Proving the ground-state spin of a ring of 7 sites as a site energy varies

The seven sites have one orbital each, and the seven bonds are 1–2–…–7 and 1–7. The Hamiltonian is H = −t Σ hᵢⱼ + U Σ nᵢ↑nᵢ↓, where hᵢⱼ = Σσ (c†ᵢσ cⱼσ + h.c.) hops along a bond. Here t = 1 and U = 12, so energies are in units of t.

Let H(λ) be this Hamiltonian with the energy of sites 1, 2 and 3 raised by λ. E(S) is the finite model's lowest energy with eight electrons and total spin S. Which spin is lowest at each point of 0 ≤ λ ≤ 1?

Lower bounds are rounded down, intervals where the spin is proved are rounded inwards, and those that contain a crossing outwards. Percentages come from the printed intervals.

Values on a grid prove nothing in between, but each E is a minimum of functions linear in λ, and so is concave. It therefore lies above the chord through any two lower bounds, between their points, and below the straight line ⟨H(λ)⟩ of any one trial state, whose slope is that state's occupation of the shifted sites. The lower bounds below come from verified Cholesky factorizations (the numbers of multiplets are 490 for S = 0 and 588 for S = 1; 0.4 s in all), and the lines from the lowest state at each point, rounded upwards.

λ | E(0) ≥ | line above E(0) | E(1) ≥ | line above E(1) | other spins ≥
0 | 8.9272 | 8.9273 + 3.5302λ | 8.8274 | 8.8275 + 3.4286λ | 9.5980
0.389 | 10.1306 | 8.9331 + 3.0788λ | 10.1309 | 8.8551 + 3.28λ | 10.8004
0.4 | 10.1645 | 8.9334 + 3.078λ | 10.1670 | 8.8565 + 3.2764λ | 10.8342
0.5 | 10.4720 | 8.9363 + 3.0716λ | 10.4931 | 8.8702 + 3.246λ | 11.1413
1 | 12.0012 | 8.9541 + 3.0472λ | 12.0863 | 8.9482 + 3.1382λ | 12.6688

The lines above E(0) from λ = 0.5 and 1 meet at λ ≈ 0.72951, at a height of 11.1771. The nearest rival chord, under E(1), is at 11.2244 there and clears both ends too, so S = 0 on that whole interval. The points were chosen one at a time, each near the middle of a long stretch that was still open. Using every interval's chords and the lines from its two ends, they decide this much:

point added | proved | share of the range left open
0 and 1 | S = 1 on (0, 0.28); S = 0 on (0.6, 1) | 32%
0.5 | S = 1 on (0, 0.36); S = 0 on (0.42, 1) | 6.0%
0.4 | S = 1 on (0, 0.386); S = 0 on (0.392, 1) | 0.60%
0.389 | S = 1 on (0, 0.3867); S = 0 on (0.3885, 1) | 0.18%

The triplet and the singlet cross somewhere in 0.3867 ≤ λ ≤ 0.3885. At λ = 0.389 their lines' slopes are 3.28 and 3.0788, so raising λ favours the singlet.